44 particles with the logarithmic repulsion −ln r in a periodic 2D cell

44 identical classical particles lie in a periodic cell of area 44, which is a 1 : 3 rectangle. They and their images interact by v(r) = −ln r, in a uniform neutralizing background. Enclose e₀, the least value of the energy per particle e.

Bounds, including those on the frustration, are rounded outwards (lower ones down, upper ones up). Gaps come from the printed bounds.

The edges are 3.83, 11.489, and the wave exp(2πik·x) with indices (n₁ n₂) has k² = q/132, where q = 9n₁² + n₂². Take Ewald's split v = s + w with s = ½E₁(πr²), and let a hat denote the Fourier transform. Then e = b + ½ Σ s(r) + ½ Σ m ŵ(k). The first sum is over a particle's partners and images, averaged over particles, and the second over k ≠ 0, with m = |Σ exp(2πik·x)|²/1936. The constant is b = [−ŝ(0) − w(0)]/2 = −0.6804864. Both sums are nonnegative, so e₀ ≥ −0.6805.

A Bravais lattice fits if its reciprocal basis has integer indices with determinant ±44. The best found are:
basis | q | first three r (partners) | ½ Σ s | ½ Σ m ŵ | e, at most
(3 −8) (1 12) | 145, 153 | 1.048 (2), 1.077 (2), 1.101 (2) | 0.009020 | 0.011111 | −0.660355
(4 0) (2 11) | 144, 157 | 1.044 (2), 1.091 (4), 1.836 (4) | 0.009026 | 0.011120 | −0.660340
(2 10) (4 −2) | 136, 148 | 1.015 (2), 1.059 (2), 1.168 (2) | 0.009575 | 0.011876 | −0.65903
(1 11) (4 0) | 130, 144 | 0.992 (2), 1.044 (2), 1.237 (2) | 0.01034 | 0.01293 | −0.65721
None of 304 numerical descents beats the first.

Following Delsarte and Yudin, move a function g(x) = Σ g_k cos(2πk·x)/44 from the first sum to the second. Both stay nonnegative if g lies below s summed over images and g_k ≥ −ŵ(k), and the bound rises by [g₀ − g(0)]/2. Linear programs find g, and Taylor bounds on boxes prove the inequality. Gaps are relative to the 0.0201 between b and the upper bound. Unused waves have g_k = 0, so their ½ Σ m ŵ is dropped, which is listed for the best trial on the same scale. The relaxed (dual) optimum can give an unused wave an impossible m ≤ −0.002, and the first with k² < 5.5 is named.
q up to | waves | lower bound | gap | dropped | violated | seconds
40 | 44 | −0.6793 | 94% | 55% | m(1 6) = −0.33 | 0.2
85 | 92 | −0.6735 | 65% | 55% | m(1 9) = −0.35 | 0.4
145 | 152 | −0.6718 | 57% | 32% | m(0 13) = −0.055 | 0.5
292 | 308 | −0.660641 | 1.4% | under 0.1% | m(1 17) = −0.19 | 0.8 (second of two passes)
442 | 460 | −0.660464 | 0.54% | under 0.1% | m(7 2) = −0.049 | 3.0
661 | 694 | −0.660455 | 0.50% | under 0.1% | m(5 21) = −0.077 | 5.8
So −0.660455 ≤ e₀ ≤ −0.660355.

Some waves of the best certificate, with m averaged over those related by symmetry (uncertified; 0 means zero within the solvers' tolerance):
indices | number | q | k | ŵ | ŵ + g_k | m, relaxed | m, trial
(0 1) | 2 | 1 | 0.087 | 20.5 | 20.5 | 0 | 0
(0 2) | 2 | 4 | 0.174 | 4.78 | 4.77 | 0 | 0
(0 3) | 2 | 9 | 0.261 | 1.88 | 1.88 | 0 | 0
(2 9) | 4 | 117 | 0.941 | 0.0111 | 0.0020 | 0 | 0
(0 11) | 2 | 121 | 0.957 | 0.00975 | 0.0016 | 0 | 0
(1 11) | 4 | 130 | 0.992 | 0.00732 | 0.00043 | 0 | 0
(3 7) | 4 | 130 | 0.992 | 0.00732 | 0.00053 | 0 | 0
(2 10) | 4 | 136 | 1.015 | 0.00607 | 6.3×10⁻⁵ | 0 | 0
(0 12) | 2 | 144 | 1.044 | 0.00474 | 0 | 0.033 | 0
(4 0) | 2 | 144 | 1.044 | 0.00474 | 0 | 0.14 | 0
(3 8) | 4 | 145 | 1.048 | 0.00459 | 0 | 0.32 | 0.50
(4 1) | 4 | 145 | 1.048 | 0.00459 | 2.2×10⁻⁵ | 0 | 0
(4 2) | 4 | 148 | 1.059 | 0.00419 | 0 | 0.046 | 0
(1 12) | 4 | 153 | 1.077 | 0.00360 | 0 | 0.39 | 0.50
(4 3) | 4 | 153 | 1.077 | 0.00360 | 0 | 0.14 | 0
(2 11) | 4 | 157 | 1.091 | 0.00319 | 0 | 0.19 | 0
(4 4) | 4 | 160 | 1.101 | 0.00291 | 0 | 0.24 | 0.50
(3 9) | 4 | 162 | 1.108 | 0.00274 | 0 | 0.099 | 0
(0 13) | 2 | 169 | 1.132 | 0.00223 | 0.00022 | 0 | 0
(4 5) | 4 | 169 | 1.132 | 0.00223 | 0.00013 | 0 | 0
Over all waves, and from unrounded values, the trial's ½ Σ (ŵ + g_k) m is under 1% of the gap, and its pairs' s − g is the rest.

The infinite triangular crystal has e = −0.660559. This cell provably frustrates it, by between 0.00010 and 0.00021 per particle.